Sums of squares for the gap of a spin-2 chain with a deformed double valence bond

On an infinite chain with the spin-2 states |2⟩, |1⟩, |0⟩, |−1⟩, |−2⟩, Ω has amplitudes ⋯A(s₁)A(s₂)⋯, where
A(2) = [[0,0,3], [0,0,0], [0,0,0]]
A(1) = [[0,1,0], [0,0,−1], [0,0,0]]
A(0) = [[1,0,0], [0,−2,0], [0,0,1]]
A(−1) = [[0,0,0], [−1,0,0], [0,1,0]]
A(−2) = [[0,0,0], [0,0,0], [1,0,0]]
In H = Σhᵢ, each h projects 2 adjacent sites on the kernel of their density matrix in Ω. Bound the bulk gap Δ.

All bounds are rounded outwards (lower ones down, upper ones up).

The entries of A(s₁)A(s₂) give the 2-site states that occur in Ω:
(1,1): 3|2,−2⟩ − |1,−1⟩ + |0,0⟩
(1,2): 3|2,−1⟩ − 2|1,0⟩ + |0,1⟩
(1,3): 3|2,0⟩ − |1,1⟩ + 3|0,2⟩
(2,1): −|1,−2⟩ + 2|0,−1⟩ − |−1,0⟩
(2,2): −|1,−1⟩ + 4|0,0⟩ − |−1,1⟩
(2,3): −|1,0⟩ + 2|0,1⟩ − 3|−1,2⟩
(3,1): |0,−2⟩ − |−1,−1⟩ + |−2,0⟩
(3,2): |0,−1⟩ − 2|−1,0⟩ + |−2,1⟩
(3,3): |0,0⟩ − |−1,1⟩ + 3|−2,2⟩
They span 9 of 25 dimensions. Products of length 2 span all 3×3 matrices and 3 sites have exactly 9 zero-energy states. So on any longer stretch those differ only by their end indices, and Ω is the infinite chain's only one. The range of h, split into the parts P that it does not mix, is the orthogonal complement, spanned by these orthogonal vectors (squared norms in brackets):
P₁: φ₁ = |2,2⟩ (1); φ₂ = |2,1⟩ (1); φ₃ = |1,2⟩ (1); φ₄ = |−1,−2⟩ (1); φ₅ = |−2,−1⟩ (1); φ₆ = |−2,−2⟩ (1)
P₂: φ₇ = |2,0⟩ − |0,2⟩ (2); φ₈ = |2,0⟩ + 6|1,1⟩ + |0,2⟩ (38)
P₃: φ₉ = |2,−1⟩ + |1,0⟩ − |0,1⟩ − |−1,2⟩ (4); φ₁₀ = |2,−1⟩ + 3|1,0⟩ + 3|0,1⟩ + |−1,2⟩ (20)
P₄: φ₁₁ = |2,−2⟩ + 3|1,−1⟩ − 3|−1,1⟩ − |−2,2⟩ (20); φ₁₂ = |2,−2⟩ + 6|1,−1⟩ + 3|0,0⟩ + 6|−1,1⟩ + |−2,2⟩ (83)
P₅: φ₁₃ = |1,−2⟩ + |0,−1⟩ + |−1,0⟩ + |−2,1⟩ (4); φ₁₄ = 3|1,−2⟩ + |0,−1⟩ − |−1,0⟩ − 3|−2,1⟩ (20)
P₆: φ₁₅ = |0,−2⟩ + |−1,−1⟩ (2); φ₁₆ = |0,−2⟩ − |−1,−1⟩ − 2|−2,0⟩ (6)

The transfer map E(X) = ΣA(s)XA(s)ᵀ is [[1,1,9], [1,4,1], [1,1,1]] on X₁₁,X₂₂,X₃₃, [[−2,−1], [−1,−2]] on X₁₂,X₂₃ (likewise transposed) and 1 on X₁₃ (likewise transposed). From (x + 3)²(x + 1)²(x − 1)²(x³ − 6x² − 2x + 24) = 0 its top eigenvalue is λ = 5.590, with left eigenvector L = diag(1, 2.158, 2.431) and right R = diag(1, 0.8878, 0.4113). The next in modulus is −3, so the correlation length is 1.61.

Upper bound. Superpose, with phases zˣ = e^(ikx), the states in which site x has B in place of A, where B(2) = 0, B(1) = 0, B(0) = 4e₁₂ − 3e₂₃, B(−1) = e₁₁ − 4e₂₂, B(−2) = −2e₂₁ + e₃₂ in matrix units eᵢⱼ. A term of H feels only the copies with B under it, and each φ with N ≠ 0 contributes (from unrounded λ, L and R, here and below):
φ | N = ⟨φ|BA + zAB⟩ | tr(N†LNR)/‖φ‖²
φ₄ | −2ze₃₁ | 9.724852
φ₅ | (−1+z)e₃₁ | 4.862426 − 4.862426 cos k
φ₉ | (1−3z)e₁₃ | 1.028293 − 0.6169760 cos k
φ₁₀ | (−9−9z)e₁₃ | 3.331670 + 3.331670 cos k
φ₁₁ | (−3−9z)e₁₂ − 6e₂₃ | 5.593193 + 2.397083 cos k
φ₁₂ | (−18−9z)e₁₂ + (9+18z)e₂₃ | 8.664154 + 6.931323 cos k
φ₁₃ | (−3−z)e₁₁ + (3+3z)e₂₂ + (−1−3z)e₃₃ | 13.62331 + 11.62331 cos k
φ₁₄ | (−5−5z)e₁₁ + (−5+9z)e₂₂ + (3+3z)e₃₃ | 13.55634 − 5.223311 cos k
φ₁₅ | (1+3z)e₂₁ − 3ze₃₂ | 20.50529 + 6.475354 cos k
φ₁₆ | (−3+5z)e₂₁ + (4−3z)e₃₂ | 21.22477 − 19.42606 cos k
The sum 102.11 + 0.62997 cos k, over λ²tr(LR) = 122.36, is the energy per site: 0.8294 at k = π. Copies 0,1,2,3 sites apart overlap by 2.95, −1.72, 0.917, −0.491, and the Fourier sum of all overlaps is the squared norm per site, 10.34. So Δ ≤ 0.0803. The single mode Σₓe^(ikx)(Oₓ − ⟨O⟩)Ω with O = |0⟩⟨1| and k = π gives 0.204. Optimizing B on 1, 2, 3 sites (36, 180, 900 parameters, 8 s) gives Δ ≤ 0.0792, 0.0608, 0.0580 at k = π.

Lower bounds. Let εₘ be the least nonzero level of m consecutive terms with open ends. Terms more than 1 apart commute, so their products are ≥ 0, and ‖h‖ ≤ 1. Squaring the block and adding its translates, as Knabe did, then gives Δ ≥ (mεₘ − 1)/(m − 1), which no length below makes positive. More flexibly, a semidefinite program makes Σᵢⱼhᵢhⱼ/(m − |i − j|) − γΣhᵢ/m + Y⊗1 − 1⊗Y ≥ 0 on the block, where Y acts on the excited states of m − 1 terms, within each class of strings that they connect. Over all translates Y cancels and only distant products are missing, so H² ≥ γH and Δ ≥ γ.
m | largest matrix | εₘ ≥ | unknowns in Y | γ | seconds
2 | 19 | 0.0410 | 21 | fails (≈ −0.85) | 0.06
3 | 85 | 0.0531 | 768 | fails (≈ −0.049) | 0.8
4 | 381 | 0.0558 | – | not run | 0.5

So Δ ≤ 0.0580, and none of these lower bounds is positive. A ring of 6 sites has gap 0.0492 (uncertified).